A donor off centre in a square quantum well in a magnetic field

An electron between hard walls at z = 0 and 0.75 has H = ½(p + A)² − 1/r, with r measured from z = 0.1875 on the axis, and A = 0.25(−y, x), in effective atomic units. In the continuum, enclose E, the lowest level with L_z = −1, measured from (8/9)π² + 0.25.

Bounds are rounded outwards (lower ones down, upper ones up), with the costs Δ rounded down, and θ and the lowest K up. Percentages come from the printed bounds, and the one after “at most” is rounded up.

With ρ the distance in the plane, 1/r ≤ 1/ρ, and dropping the diamagnetic term gives the two-dimensional level n = 3/2, E ≥ −2/9 − 0.5, the last term being B(L_z − 1)/2.

Subband n is sin(nπz/0.75). The next six subbands, 2, 3, 4, 5, 6 and 7, cost 3, 8, 15, 24, 35 and 48 times (8/9)π² more than the lowest, or at least Δ = 26.3, 70.1, 131, 210, 307 and 421. Hydrogen's ground state and the diamagnetic inequality give ⟨1/r⟩ ≤ √(2⟨K⟩) for the whole kinetic energy K. The ratio of that bound to K's excess over the threshold falls as K grows. So in the higher subbands it is greatest at their lowest K, about 35.4, where it's √70.8/26.3 ≤ θ = 0.32. So 0.68Δ is left after the attraction. Let V(ρ) be the elements of 1/r from the lowest subband, with V₁ the diagonal one. Keeping that subband alone, the planar well of depth V₁ bounds E from above. Completing a square with each higher subband's remaining cost gives the deeper well W = V₁ + ΣV²/(0.68Δ), which bounds it from below. The table shows three of the V. Its W sums five, unrounded, and charges the rest of the variance to the sixth Δ.
ρ | 1/ρ | V₁ | V to 2 | V to 3 | V to 4 | variance of 1/r | W | 1.3/ρ − 0.271 + 0.03125ρ²
0.03 | 33.3 | 8.52 | 6.0 | 2.3 | −0.87 | 60 | 10.8 | 43.1
0.05 | 20.0 | 7.17 | 4.3 | 1.2 | −0.72 | 25 | 8.27 | 25.7
0.09 | 11.1 | 5.63 | 2.6 | 0.38 | −0.47 | 7.5 | 6.01 | 14.2
0.2 | 5.00 | 3.65 | 0.91 | −0.077 | −0.13 | 0.86 | 3.70 | 6.23
0.3 | 3.33 | 2.76 | 0.44 | −0.086 | −0.041 | 0.20 | 2.77 | 4.07
0.5 | 2.00 | 1.83 | 0.14 | −0.044 | −0.0029 | 0.022 | 1.84 | 2.34
0.9 | 1.11 | 1.08 | 0.031 | −0.012 | 0.0012 | 0.0011 | 1.08 | 1.20
2 | 0.500 | 0.497 | 0.0031 | −0.0013 | 2.2e-4 | 1.1e-5 | 0.497 | 0.504
3 | 0.333 | 0.332 | 9.3e-4 | −3.9e-4 | 7.0e-5 | 1.0e-6 | 0.332 | 0.444
5 | 0.200 | 0.200 | 2.0e-4 | −8.5e-5 | 1.6e-5 | 4.8e-8 | 0.200 | 0.770
The last column is proved to exceed W, so E ≥ −0.5 + 0.271 − 1.3²/(2·1.5²) ≥ −0.605. The mean squared separation along z is 0.5625·(7/48 − 0.5/π²) ≈ 0.0535, so far out V₁ ≈ 1/ρ − 0.0268/ρ³.

Fine staircases put V₁'s level between −0.512774 and −0.512662, so E ≤ −0.512662. All the V² add up to the variance of 1/r in the lowest subband, so W's sum can stop after a few terms, with the remainder charged to the next Δ:
terms | next Δ | lower | gap/binding | seconds
0 | 26.3 | −0.512901 | 0.047% | 0.4
1 | 70.1 | −0.512895 | 0.045% | 0.4
2 | 131 | −0.512894 | 0.045% | 0.4
3 | 210 | −0.512894 | 0.045% | 0.4
5 | 421 | −0.512894 | 0.045% | 0.4
So one subband misses at most 0.046% of the binding energy, which is taken at the upper bound. The staircases' own error is 48% of the last gap.

The one-subband state has ⟨ρ⟩ ≈ 2.02 and ⟨V₁⟩ ≈ 0.601, and ⟨V²⟩/Δ is 0.0020/26.3 ≈ 7.6e-5 for 2, 9.5e-5/70.1 ≈ 1.4e-6 for 3, 3.1e-5/131 ≈ 2.4e-7 for 4, 3.6e-5/210 ≈ 1.7e-7 for 5 and 1.4e-5/307 ≈ 4.6e-8 for 6 (uncertified).

Moving the donor (at the centre only odd n couple):
its z | θ | lower | upper | gap/binding
0.375 | 0.18 | −0.521370 | −0.521235 | 0.026%
9/32 | 0.32 | −0.519146 | −0.518966 | 0.035%
0.1875 | 0.32 | −0.512894 | −0.512662 | 0.045%
0.09375 | 0.32 | −0.503725 | −0.503493 | 0.046%
0 | 0.32 | −0.492857 | −0.492648 | 0.042%
−0.1875 | 0.32 | −0.469134 | −0.468966 | 0.036%